Weighted clusters for a compass-type model on a four-coordinated cubic net, K = (1, 0.5)

Spins 1/2 with Pauli matrices σ = (X, Y, Z) sit on an infinite four-coordinated cubic net. Its 3D cell has twelve sites (A1 to A8, B1 to B4), and A6(−1,0,−1) is A6 shifted by (−1,0,−1) cells. Each cell's 24 bonds form two symmetry classes:
class 1, K₁ = 1: x-bonds A1–A2, A1–A6(−1,0,−1), A2–A4, A3–A5(−1,0,0), A3–A7, A4–A6, A5–A8(0,−1,−1), A7–A8(0,−1,0) (making chains)
class 2, K₂ = 0.5: y-bonds A1–B1, A2–B2, A3–B3, A4–B1(1,1,1), A5–B4, A6–B2(0,0,1), A7–B4, A8–B3; z-bonds A1–B3(0,0,−1), A2–B4(0,1,0), A3–B1, A4–B3, A5–B2, A6–B4, A7–B2(−1,−1,0), A8–B1(0,1,1) (making separate nets)
H = Σ K σᵞᵢσᵞⱼ counts each bond once. Here γ is the bond's own axis. Bound the ground-state energy per site, e.

Bounds are rounded outwards (lower ones down, upper ones up). Gaps and percentages come from the printed numbers.

Let k₁, k₂ be the means of ⟨σᵞσᵞ⟩ over each class. Then e = (2/3)k₁ + (2/3)k₂. A symmetry that permutes the bonds' axes permutes X, Y and Z with them, by a rotation that includes time reversal if the permutation is odd. A site's half of its bonds splits by axis into anticommuting sums, with norms (1, 0.25, 0.25) at A1 and (0.5, 0.5) at B1. Their squares add, so e ≥ −(2/3)√(1² + 0.25² + 0.25²) − (1/3)√(0.5² + 0.5²) ≥ −0.9429.

Any state bounds e from above. These repeat a unit along the given cell vectors, perhaps with commuting or disjoint gates on top, so that interval arithmetic can evaluate them on the infinite lattice.
optimized unit | repeated by | e ≤
twelve unentangled spins | (1,0,0) (0,1,0) (0,0,1) | −0.7083
twelve spins with 24 commuting gates exp(−iθSᶻSᶻ), one a bond, in local axes | (1,0,0) (0,1,0) (0,0,1) | −0.7457
one 16-site and one 8-site cluster | (1,1,1) (1,0,−1) (0,1,0) | −0.7328
one 12-site cluster joined by three 4-site gates | (1,0,0) (0,1,0) (0,0,1) | −0.7427

For Anderson's cluster bound, spread one cell's total couplings, 8 for k₁ and 8 for k₂, over the matching terms in a cluster, to make an operator W. Averaged over its symmetry copies, ⟨W⟩ = 12e in the ground state, so e ≥ λ/12 for its lowest eigenvalue λ. The weights can be tuned, and other terms added with weights that cancel over equivalent places, since neither changes that average. These are six of 47 clusters tried with tuned weights, each the best trade-off of bound and simplicity in its size range, except V, picked as a weaker contrast:
I, A1 with its four neighbours: A1, B1, B3(0,0,−1), A2, A6(−1,0,−1)
II, A1 with its four neighbours and two further sites: A1, B1, B3(0,0,−1), A2, A6(−1,0,−1), B2(−1,0,0), B4(0,1,0)
III, A1 with its four neighbours and four further sites: A1, B1, B3(0,0,−1), A2, A6(−1,0,−1), B2, B4(−1,0,−1), B2(−1,0,0), B4(0,1,0)
IV, A1 with its four neighbours and five further sites: A1, A2, A6(−1,0,−1), B2(−1,0,0), B4(0,1,0), A7(0,1,0), B1, B3(0,0,−1), B2, B4(−1,0,−1)
V, B1 with its four neighbours and six further sites: B1, A1, A3, A8(0,−1,−1), A4(−1,−1,−1), A5, A7, A6(−1,0,−1), A2(−1,−1,−1), B4, B4(−1,0,−1)
VI, B1 with its four neighbours and eight further sites: B1, A1, A3, A8(0,−1,−1), A4(−1,−1,−1), A2, A5(−1,0,0), A7(0,0,−1), A6(−1,−1,−1), A5, A7, A6(−1,0,−1), A2(−1,−1,−1)

The table has certified lower bounds on e, with the number of free weights in brackets. The gap is from a row's best bound to the best trial state's energy, relative to that energy's magnitude, 0.7457.
cluster | sites | bonds by class | equal weights | tuned weights | added pair terms | added four-site terms | gap | seconds
I | 5 | 2+2 | −0.8165 | none free | −0.8165 (1) | none free | 9.5% | <0.1
II | 7 | 2+4 | −0.8358 | −0.7970 (1) | −0.7970 (11) | −0.7970 (19) | 6.9% | 0.2
III | 9 | 2+6 | −0.7857 | −0.7752 (2) | −0.7752 (24) | not run | 4.0% | 0.3
IV | 10 | 2+8 | −0.8437 | −0.7752 (3) | −0.7752 (27) | not run | 4.0% | 1
V | 11 | 4+8 | −0.8911 | −0.8815 (1) | −0.8815 (13) | not run | 18% | 0.8
VI | 13 | 8+4 | −0.8921 | −0.8921 (1) | −0.8776 (18) | not run | 18% | 21
On III, tuned weights close 26% of the gap from −0.7857 and added pair terms none. The 10 sites of IV beat the 11 of V by 0.1063.

Number the sites of III from 1 to 9. Each row's terms share its weight evenly.
for | terms | equal weight | mean in a ground state of that W | tuned weight
k₁ | 1–4, 1–5 | 8 | −0.808 | 8
k₂ | 1–2, 1–3 | 8/3 | −0.303 | 4.9
k₂ | 4–6, 5–7 | 8/3 | −0.404 | 1.5
k₂ | 4–9, 5–8 | 8/3 | −0.404 | 1.6
Equal weights let k₂ be −0.404 on 4–9 but −0.303 on the equivalent 1–2. Tuning gives these two terms the weights 0.80 and 2.5, and both means become −0.345 in a mixture of the tuned W's lowest states. With these rounded weights, interval Cholesky factorization proves W ≥ −9.3019, so e ≥ −0.7752.

So −0.7752 ≤ e ≤ −0.7457, which is 0.0374 to 0.0669 below the unentangled state's −0.7083. Diagonalizing 12 sites with periods (1,0,0) (0,1,0) (0,0,1) gives an uncertified −0.7579.
uncertified mean | optimum of cluster III | best trial state | difference × coefficient in e
k₁ | −0.8173 | −0.8923 | −0.0500
k₂ | −0.3453 | −0.2263 | 0.0793
The last column adds up to 0.0293, which differs from cluster III's gap of 0.0295 owing to rounding.

Retuning cluster III, without added terms, at other values of K₂ gives these bounds, beside its uncertified means:
K₂ | e ≥ | k₁ | k₂
−0.1 | −0.6703 | −0.99 | 0.06
0.1 | −0.6703 | −0.99 | −0.06
0.3 | −0.7029 | −0.94 | −0.19
0.7 | −0.8845 | −0.67 | −0.47
0.9 | −1.0210 | −0.54 | −0.55
1.3 | −1.3394 | −0.37 | −0.63
Used as a trial state at another K₂, the original ground state has energy e + ((4/3)k₂)(K₂ − 0.5), which can't be below that row's bound. Since e ≤ −0.7457, K₂ = 0.9 gives k₂ ≥ (−1.0210 + 0.7457)/(8/15) ≥ −0.517 and K₂ = 0.3 gives k₂ ≤ (−0.7029 + 0.7457)/(−4/15) ≤ −0.160.